Three-spin clusters in a Heisenberg magnet on a bow tie

Site i has spin sᵢ and spin vector Sᵢ (ħ = 1). Enclose the lowest eigenvalue E₀ of
  (a) H = 3S₁·S₂ + 2S₁·S₃ + 2S₂·S₃ + 2S₃·S₄ + 2S₃·S₅ + 3S₄·S₅, with all spins 1/2
  (b) H = 2S₁·S₂ + 4S₁·S₃ + 4S₂·S₃ + S₃·S₄ + S₃·S₅ + 2S₄·S₅, with all spins 1/2
  (c) H = 4S₁·S₂ + 3S₁·S₃ + 3S₂·S₃ + 3S₃·S₄ + 3S₃·S₅ + S₄·S₅, with all spins 1/2

(a) Giving each term its own lowest eigenvalue, E₀ ≥ −21/2. On the doublets of three spins ½, the swaps 2Sᵢ·Sⱼ + ½ act as reflections in mirrors 60° apart. So a cluster with couplings u, v, w has the levels −(u + v + w)/4 ± R/2, with R² = u² + v² + w² − uv − uw − vw, and a quartet at (u + v + w)/4. Split H into these parts:
  S₁·S₂ ≥ −3/4
  S₄·S₅ ≥ −3/4
  2S₁·S₂ + 2S₁·S₃ + 2S₂·S₃ has R² = 4 + 4 + 4 − 4 − 4 − 4 = 0, minimum −3/2
  2S₃·S₄ + 2S₃·S₅ + 2S₄·S₅ has R² = 0, minimum −3/2
The shared terms add up: 1 + 2 = 3 for S₁·S₂, S₄·S₅. So E₀ ≥ −9/2 = −4.5.

For an upper bound, take the state with
  the singlets S₁·S₂ = S₄·S₅ = −3/4
  S₃ᶻ = 1/2
A bond between separate factors of the state gives ⟨Sᵢᶻ⟩⟨Sⱼᶻ⟩. This gives ⟨H⟩ = 3·(−3/4) + 3·(−3/4) = −9/2 = −4.5. The bounds meet, so E₀ = −9/2 = −4.5.

(b) Term by term, E₀ ≥ −21/2. Split H into these parts:
  S₄·S₅ ≥ −3/4
  2S₁·S₂ + 4S₁·S₃ + 4S₂·S₃ has R² = 4 + 16 + 16 − 8 − 8 − 16 = 4, minimum −7/2
  S₃·S₄ + S₃·S₅ + S₄·S₅ has R² = 1 + 1 + 1 − 1 − 1 − 1 = 0, minimum −3/4
Here 1 + 1 = 2 for S₄·S₅. So E₀ ≥ −5.

For an upper bound, take the state with
  S₃ and S₁ + S₂ (spin 1) coupled to spin 1/2 up, with scalar product −1 and ⟨S₁ᶻ⟩ = ⟨S₂ᶻ⟩ = 1/3, ⟨S₃ᶻ⟩ = −1/6
  the singlet S₄·S₅ = −3/4
In a group of sites at its largest spin p, Sᵢ acts as sᵢ/p times the group's spin, and an inner bond gives sᵢsⱼ. The moments follow from a rule: if spins p and q are coupled to total spin S with Sᶻ = S, the first has the mean z component [S(S+1) + p(p+1) − q(q+1)]/(2S + 2). This gives ⟨H⟩ = 2·(1/4) + 4·(−1/2) + 4·(−1/2) + 2·(−3/4) = −5. The bounds meet, so E₀ = −5.

(c) Term by term, E₀ ≥ −51/4. Split H into these parts:
  S₁·S₂ ≥ −3/4
  3S₁·S₂ + 3S₁·S₃ + 3S₂·S₃ has R² = 9 + 9 + 9 − 9 − 9 − 9 = 0, minimum −9/4
  3S₃·S₄ + 3S₃·S₅ + S₄·S₅ has R² = 9 + 9 + 1 − 9 − 3 − 3 = 4, minimum −11/4
Here 1 + 3 = 4 for S₁·S₂. So E₀ ≥ −23/4 = −5.75.

For an upper bound, take the state with
  S₄ + S₅ (spin 1) and S₃ coupled to spin 1/2 up, with scalar product −1 and ⟨S₃ᶻ⟩ = −1/6, ⟨S₄ᶻ⟩ = ⟨S₅ᶻ⟩ = 1/3
  the singlet S₁·S₂ = −3/4
This gives ⟨H⟩ = 4·(−3/4) + 3·(−1/2) + 3·(−1/2) + 1/4 = −23/4 = −5.75. The bounds meet, so E₀ = −23/4 = −5.75.